Two-electron density-matrix bounds for the cyclohexadienyl radical (C₆H₇), (11e, 11o)

The model geometry is C2v, with these bond lengths in Å: C1–C2, C1–C6 1.40; C2–C3, C5–C6 1.36; C3–C4, C4–C5 1.49; C1–H1 1.08; C2–H2, C6–H7 1.08; C3–H3, C5–H6 1.08; C4–H4, C4–H5 1.10. Angles: C5–C4–C3 113°, C2–C3–C4 122°, H4–C4–C3 110°, H3–C3–C4 117°, H2–C2–C3 120°. Dihedrals: C5–C4–C3–C2 0°, C1–C2–C3–C4 0°, H4–C4–C3–C2 about 123°, H3–C3–C4–C5 180°, H2–C2–C3–C4 180°, H1–C1–C2–C3 180°. H is the Coulomb Hamiltonian of 11 electrons in the 11 natural orbitals of a ²B₁ CASSCF/6-31G solution, with 16 inner orbitals (9 a₁, 7 b₂) kept full. This finite model is defined by its integrals in double precision, and its lower bounds say nothing about the continuum.

Orbitals (C2v labels; main atomic weights):
1 (a₁): σ(C4–H4, C4–H5); H4/H5 1s 44%, C4 2p 36%
2 (a₁): σ(C1–H1); H1 1s 44%, C1 2p 40%
3 (b₁): σ(C4–H4, C4–H5); C4 2p 55%, H4/H5 1s 39%
4 (b₁): π(C–C); C2/C6 2p 51%, C1 2p 28%
5 (a₂): π(C2–C3, C5–C6); C3/C5 2p 50%, C2/C6 2p 50%
6 (b₁): nonbonding; C3/C5 2p 49%, C1 2p 45%
7 (a₂): π*(C2–C3, C5–C6); C2/C6 2p 50%, C3/C5 2p 49%
8 (b₁): π*(C–C); C2/C6 2p 49%, C1 2p 27%
9 (b₁): σ*(C4–H4, C4–H5); H4/H5 1s 51%, C4 2p 43%
10 (a₁): σ*(C4–H4, C4–H5); H4/H5 1s 51%, C4 2s 22%
11 (a₁): σ*(C1–H1); H1 1s 53%, C1 2p 25%

The determinant Φ with occupations |22222100000⟩ and unpaired spins up lies at −231.1326 hartree. E is H's lowest doublet eigenvalue, in millihartree (mEh) from there, and −E will be called the correlation energy. How closely does each positivity condition bound E, and what does it forbid?

Energy bounds are rounded outwards (lower ones down, upper ones up). The gaps and percentages that follow come from the printed numbers, and are rounded down where marked ≥.

⟨H⟩ is linear in the one- and two-electron density matrices (the moments), so its minimum under conditions that every state obeys is a lower bound, here certified in interval arithmetic. The minimizing moments are called the optimum. With annihilators a, occupations n = a†a and their total N, ⟨B†B⟩ ≥ 0 for any linear combination B of monomials aa (D), a†a† (Q) or a†a (G). For aaa (T1) or a†aa (T2), the three-electron terms cancel in ⟨B†B + BB†⟩ ≥ 0. With S_z = S = 1/2, the sum rules are ⟨X(N↑ − 6)⟩ = ⟨X(N↓ − 5)⟩ = ⟨XS₊⟩ = 0 for X = 1 or a†a. They fix 15 ↑↑, 30 ↑↓ and 10 ↓↓ electron pairs, and 10, 30 and 15 hole pairs. The 3,165 distinct moments fill blocks of these sizes.
operators | A₁ | A₂ | B₁ | B₂
D, Q, ΔS_z = 0 | 45 | 16 | 40 | 20
D, Q, ΔS_z = ±1 | 17 | 8 | 20 | 10
G, ΔS_z = 0 | 90 | 32 | 80 | 40
G, ΔS_z = ±1 | 45 | 16 | 40 | 20
T1, ΔS_z = ±1/2 | 184 | 116 | 185 | 120
T1, ΔS_z = ±3/2 | 48 | 32 | 45 | 40
T2, ΔS_z = ±1/2 | 596 | 370 | 610 | 360
T2, ΔS_z = ±3/2 | 184 | 116 | 185 | 120

H couples Φ by V = 58 mEh to a function with occupations |22221110000⟩ that lies Δ = 332 above it, so those two alone reach about Δ/2 − √(V² + Δ²/4) = −9.8. Full CI (26,608 ²B₁ functions) gives a state Ψ with the leading weights |22222100000⟩ 0.842, |22221110000⟩ 0.041, |22212101000⟩ 0.023, |22220120000⟩ 0.018, |22211111000⟩ 0.018, |20222100002⟩ 0.0066 and occupations 1.982, 1.981, 1.978, 1.929, 1.877, 1.000, 0.125, 0.070, 0.020, 0.019, 0.019. Ψ proves E ≤ −128.534 and is numerically exact, so a lower bound's gap to that is its own slack. Among cheaper upper bounds, CISD (304 functions) gives −115.8, CISDT (1,968 functions) gives −122.4 and CISDTQ (7,070 functions) gives −128.05, with excitations counted by orbital occupations.

In the ladder, Pauli caps each spin orbital at one electron. An eigenvalue is the least value of a condition's mean square over B with coefficients of norm 1, and the last column has those below −10⁻⁵ of the next two conditions, at each optimum.
conditions | E ≥ | gap | gap over −E | seconds | eigenvalues
D | −10185 | 10056.466 | 7824% | 15 | Q −4.5, G −25
D+Pauli | −6120 | 5991.466 | 4661% | 17 | Q −1.0, G −8.4
DQ | −2134 | 2005.466 | 1560% | 10 | G −3.8, T1 −0.50
DG | −145.04 | 16.506 | 13% | 18 | Q −0.032, T1 −0.031
DQG | −140.05 | 11.516 | 9.0% | 18 | T1 −0.013, T2 −0.018
DQG+T1 | −131.67 | 3.136 | 2.4% | 36 | T2 −0.0052
DQG+T2 | −128.779 | 0.245 | 0.19% | 200 | T1 −0.00005
DQG+T1+T2 | −128.775 | 0.241 | 0.19% | 200 | –

D alone lets orbital 2 [σ(C1–H1)] hold 5.38 electrons, and Pauli closes 40% of the D gap.

The D+Pauli optimum violates Q, for example on orbital 2 [σ(C1–H1)]. For B = a†₂↑a†₂↓, B†B = (1−n₂↑)(1−n₂↓) = 1 − n₂↑ − n₂↓ + n₂↑n₂↓ has the mean 0.008 in Ψ, but −0.982 in that optimum. In all, Q closes 67% of the D+Pauli gap. Imposing this inequality alone gives E ≥ −5564, or 14% of the gain from Q.

The DQ optimum violates G, for example on orbitals 5 [π(C2–C3, C5–C6)] and 7 [π*(C2–C3, C5–C6)]. For B = a†₅↓a₇↓, B†B = (1−n₅↓)n₇↓ = n₇↓ − n₅↓n₇↓ has the mean 0.037 in Ψ, but −0.924 in that optimum. In all, G closes 99.4% of the DQ gap. Imposing this inequality alone gains next to nothing. All of G on these 2 orbitals gains next to nothing.

The DG optimum violates Q, for example on orbitals 4 [π(C–C)], 5 [π(C2–C3, C5–C6)], 7 [π*(C2–C3, C5–C6)] and 8 [π*(C–C)]. Take B₁ = a†₄↑a†₈↑ and B₂ = a†₅↑a†₇↑.
rounded mean of | Ψ | DG
B₁†B₁ = (1−n₄↑)(1−n₈↑) = 1 − n₄↑ − n₈↑ + n₄↑n₈↑ | 0.011 | 0.005
B₂†B₂ = (1−n₅↑)(1−n₇↑) = 1 − n₅↑ − n₇↑ + n₅↑n₇↑ | 0.010 | 0.003
B₁†B₂ = a₈↑a₄↑a†₅↑a†₇↑ = a†₅↑a†₇↑a₈↑a₄↑ | 0.009 | 0.010
In the last column the cross term's size exceeds the Cauchy–Schwarz limit √(0.005×0.003) = 0.004. For B = B₁ − B₂, ⟨B†B⟩ = 0.005 + 0.003 − 2×0.010 = −0.012, against 0.003 in Ψ. In all, Q closes 30% of the DG gap. Imposing this 2×2 block alone gives E ≥ −145.00, or 0.8% of the gain from Q. All of Q on these 4 orbitals gives E ≥ −144.63, or 8.2% of that gain.

The DQG optimum violates T1, for example on orbitals 2 [σ(C1–H1)], 7 [π*(C2–C3, C5–C6)] and 11 [σ*(C1–H1)]. For B = a₁₁↑a₇↑a₂↑ (braces are anticommutators), {B†, B} = n₂↑n₇↑n₁₁↑ + (1−n₂↑)(1−n₇↑)(1−n₁₁↑) = 1 − n₂↑ − n₇↑ − n₁₁↑ + n₂↑n₇↑ + n₂↑n₁₁↑ + n₇↑n₁₁↑ has the mean 0.001 in Ψ, but −0.003 in that optimum. In all, T1 closes 73% of the DQG gap. Imposing this inequality alone gains next to nothing. All of T1 on these 3 orbitals gains next to nothing.

The DQG optimum violates T2, for example on orbitals 7 [π*(C2–C3, C5–C6)] and 11 [σ*(C1–H1)]. For B = a†₁₁↓a₁₁↑a₇↑, {B†, B} = n₇↑n₁₁↑(1−n₁₁↓) + (1−n₇↑)(1−n₁₁↑)n₁₁↓ = n₁₁↓ + n₇↑n₁₁↑ − n₇↑n₁₁↓ − n₁₁↑n₁₁↓ has the mean 0.001 in Ψ, but −0.004 in that optimum. In all, T2 closes 98% of the DQG gap. Imposing this inequality alone gains next to nothing. All of T2 on these 2 orbitals gains next to nothing.

The DQG+T1 optimum violates T2, for example on orbitals 2 [σ(C1–H1)], 3 [σ(C4–H4, C4–H5)], 10 [σ*(C4–H4, C4–H5)] and 11 [σ*(C1–H1)]. Take B₁ = a†₃↑a₁₀↑a₂↑ and B₂ = a†₃↑a₁₁↑a₂↑.
rounded mean of | Ψ | DQG+T1
{B₁†, B₁} = n₂↑(1−n₃↑)n₁₀↑ + (1−n₂↑)n₃↑(1−n₁₀↑) = n₃↑ − n₂↑n₃↑ + n₂↑n₁₀↑ − n₃↑n₁₀↑ | 0.01165 | 0.00915
{B₂†, B₂} = n₂↑(1−n₃↑)n₁₁↑ + (1−n₂↑)n₃↑(1−n₁₁↑) | 0.00059 | 0.00003
{B₁†, B₂} = [n₂↑(1−n₃↑) − (1−n₂↑)n₃↑]a†₁₀↑a₁₁↑ = (n₂↑ − n₃↑)a†₁₀↑a₁₁↑ | −0.00192 | −0.00154
In the last column the cross term's size exceeds the Cauchy–Schwarz limit √(0.00915×0.00003) = 0.00052. For B = B₁ + 4B₂, ⟨B†B + BB†⟩ = 0.00915 + 16×0.00003 − 8×0.00154 = −0.00269, against 0.00573 in Ψ. In all, T2 closes 92% of the DQG+T1 gap. Imposing this 2×2 block alone gains next to nothing. All of T2 on these 4 orbitals gains next to nothing.

The optima's moments, here and above, are uncertified. In this selection, n with no arrow counts both spins, and S is an orbital's spin.
rounded mean of | Ψ | DQG+T1+T2 | DQG+T1 | DQG | DQ
n₁ | 1.982 | 1.982 | 1.981 | 1.980 | 1.120
n₂ | 1.981 | 1.981 | 1.979 | 1.979 | 1.000
n₃ | 1.978 | 1.978 | 1.976 | 1.974 | 1.119
n₄ | 1.929 | 1.929 | 1.929 | 1.926 | 1.049
n₅ | 1.877 | 1.876 | 1.874 | 1.866 | 1.069
n₆ | 1.000 | 1.000 | 1.001 | 1.000 | 1.002
n₇ | 0.125 | 0.126 | 0.130 | 0.136 | 0.932
n₈ | 0.070 | 0.070 | 0.070 | 0.073 | 0.949
n₉ | 0.020 | 0.020 | 0.021 | 0.024 | 0.881
n₁₀ | 0.019 | 0.020 | 0.020 | 0.021 | 0.884
n₁₁ | 0.019 | 0.019 | 0.020 | 0.021 | 0.997
a†₇↑a†₇↓a₅↓a₅↑ | −0.136 | −0.136 | −0.136 | −0.133 | −0.029
a†₁₁↑a†₁₁↓a₂↓a₂↑ | −0.088 | −0.088 | −0.088 | −0.090 | −0.001
a†₈↑a†₈↓a₄↓a₄↑ | −0.068 | −0.068 | −0.072 | −0.077 | −0.045
S₆·S₇ | −0.021 | −0.021 | −0.020 | −0.018 | −0.294
S₅·S₆ | −0.021 | −0.021 | −0.020 | −0.021 | −0.173

So −128.775 ≤ E ≤ −128.534. CISD provably holds at least 115.8/140.05 ≥ 82.6% of the correlation energy by DQG, and 115.8/128.775 ≥ 89.9% by DQG+T1+T2.